Ground-state bootstrap of a chain of quartic oscillators

On the whole of ℝ³, with ħ = 1, H = ½(p_x² + p_y² + p_z²) + V and
  V = 0.5(x² + y² + z²) + 0.1(x⁴ + y⁴ + z⁴) + 0.5(y² − z²)² + 0.25x²y².
Bound the ground energy E₀ on both sides.

Bounds, including derived ones, are rounded outwards (lower ones down, upper ones up). Widths and growth factors come from the printed numbers, and keep two significant digits.

Expanded, V = 0.1x⁴ + 0.25x²y² + 0.6y⁴ − y²z² + 0.6z⁴ + 0.5x² + 0.5y² + 0.5z². The ground state is invariant under z → −z, y → −y and x → −x. The partial derivatives of V are
  V_x = 0.4x³ + 0.5xy² + x
  V_y = 0.5x²y + 2.4y³ − 2yz² + y
  V_z = −2y²z + 2.4z³ + z
Stationarity, ⟨[H, O]⟩ = 0, gives
  O = xp_x: ⟨p_x²⟩ = 0.4⟨x⁴⟩ + 0.5⟨x²y²⟩ + ⟨x²⟩
  O = yp_y: ⟨p_y²⟩ = 0.5⟨x²y²⟩ + 2.4⟨y⁴⟩ − 2⟨y²z²⟩ + ⟨y²⟩
  O = zp_z: ⟨p_z²⟩ = −2⟨y²z²⟩ + 2.4⟨z⁴⟩ + ⟨z²⟩
So E₀ = ⟨ε⟩, with ε = 0.3x⁴ + 0.75x²y² + 1.8y⁴ − 3y²z² + 1.8z⁴ + x² + y² + z².

Every state has ⟨O†O⟩ ≥ 0, and the ground state also has ⟨O†[H, O]⟩ ≥ 0, as O cannot lower its energy. For O = ∂_x + W, with a polynomial W, these are ⟨P⟩ ≥ 0 and ⟨N⟩ ≥ 0, where
  P = xV_x + W² − W_x, N = ½V_xx − 2WV_x + 0.5|∇W|², and likewise in the other variables.

From below:
  O = ∂_x + 1.2x: P₁ = 0.4x⁴ + 0.5x²y² + 2.44x² − 1.2
  O = ∂_y + 1.2y: P₂ = 0.5x²y² + 2.4y⁴ − 2y²z² + 2.44y² − 1.2
  O = ∂_z + 1.1z: P₃ = −2y²z² + 2.4z⁴ + 2.21z² − 1.1
  ε − 0.5P₁ − 0.5P₂ − 0.5P₃ = 0.1x⁴ + 0.25x²y² + 0.6y⁴ − y²z² + 0.6z⁴ − 0.22x² − 0.22y² − 0.105z² + 1.75
This equals 1.6 + vᵀGv, where the positive pivots of G's Gaussian elimination show that it is a sum of squares:
  v = (z², y², x², 1), G = [0.6, −0.5, 0, −0.0525; −0.5, 0.6, 0.125, −0.11; 0, 0.125, 0.1, −0.11; −0.0525, −0.11, −0.11, 0.15], pivots ≈ 0.60, 0.18, 0.015, 0.015
Hence E₀ ≥ 1.6.

From above:
  O = ∂_x + 1.4x: N₄ = −1.12x⁴ − 1.4x²y² − 2.2x² + 0.25y² + 1.48
  O = ∂_y + 2.3y: N₅ = −2.3x²y² − 11.04y⁴ + 9.2y²z² + 0.25x² − y² − z² + 3.145
  O = ∂_z + 2.3z: N₆ = 9.2y²z² − 11.04z⁴ − y² − z² + 3.145
  −ε − 0.34N₄ − 0.3N₅ − 0.29N₆ = 0.0808x⁴ + 0.416x²y² + 1.512y⁴ − 2.428y²z² + 1.4016z⁴ − 0.327x² − 0.495y² − 0.41z² − 2.35875
This equals −2.8 + 0.07x²y² + vᵀGv:
  v = (z², y², x², 1), G = [1.4016, −1.214, 0, −0.205; −1.214, 1.512, 0.173, −0.2475; 0, 0.173, 0.0808, −0.1635; −0.205, −0.2475, −0.1635, 0.44125], pivots ≈ 1.4, 0.46, 0.016, 0.018
Hence E₀ ≤ 2.8.

Give weight 1 to x, y and z and weight 2 to each momentum. Both conditions, for all O up to a total weight, and stationarity, for products of two such O, form a semidefinite program in the moments. Its least and greatest ⟨H⟩ bound E₀, and its duals are checked exactly. The width between the bounds is relative to the zero-point energy, E₀ − min V ≈ 1.93.

constraints | free moments | lower | upper | width | seconds
⟨V⟩ with position moments only | 9 | 0 | none | — | 0.05
weight 2, without ⟨O†[H, O]⟩ ≥ 0 | 9 | 1.61 | none | — | 0.07
weight 2 (13 operators) | 9 | 1.61 | 2.77 | 0.60 | 0.1
weight 3 (32 operators) | 22 | 1.9311 | 1.966 | 0.018 | 0.2
weight 4 (71 operators) | 43 | 1.933901 | 1.93448 | 3.0×10⁻⁴ | 0.7
weight 5 (140 operators) | 81 | 1.93393571 | 1.93393654 | 4.3×10⁻⁷ | 3
weight 6 (259 operators) | 137 | 1.93393581 | 1.93393582 | 5.2×10⁻⁹ | 19

Trial states give E₀ ≤ 1.9394 (Hartree product) and E₀ ≤ 1.93393582 (24 oscillator states a variable). The bootstrap's upper bound passes the first at weight 4.

With constraints left out at weight 4, each bound's distance from the opposite end of the best interval, [1.93393581, 1.93393582], grows by the factor in brackets:

restriction | lower | upper
no product of two momenta | 1.93370 (×6.8) | 1.93450 (×1.0)
no O above weight 2 mixes variables | 1.9272 (×190) | 1.959 (×46)
no O above weight 2 mixes three variables | 1.933895 (×1.2) | 1.93451 (×1.1)
⟨O†[H, O]⟩ ≥ 0 only to weight 3, stationarity kept | 1.9311 (×81) | 1.966 (×59)
no O of weight 4 acts on z | 1.9323 (×47) | 1.953 (×35)

The same constraints bound other means. The further columns are uncertified.

mean of | certified at weight 4 | a loose optimum at weight 2, without ⟨O†[H, O]⟩ ≥ 0 | Hartree product state
x² | [0.39474, 0.39485] | 0.42 | 0.39
y² | [0.31527, 0.31599] | 0.43 | 0.31
z² | [0.32363, 0.32448] | 0.45 | 0.32
x²y² | [0.12060, 0.12098] | 0.18 | 0.12
y²z² | [0.11313, 0.11363] | 0.20 | 0.100
x²z² | [0.12733, 0.12778] | 0.19 | 0.13
x⁴ | [0.44991, 0.45023] | 0.18 | 0.45
p_x² | [0.63516, 0.63527] | 0.59 | 0.64

The covariance of x² and y² is in [−0.00417, −0.00346], so they are anticorrelated. O = x − 0.02x³ − 0.02xy² has zero mean, ⟨O[H, O]⟩ ≤ 0.4712 and ⟨O²⟩ ≥ 0.3723, so E₁ − E₀ ≤ 1.266 (diagonalization gives 1.265). The harmonic approximation min V + ½Σω, with min V ≈ 0 and ω ≈ 1, 1, 1, gives 1.5, which is provably too low.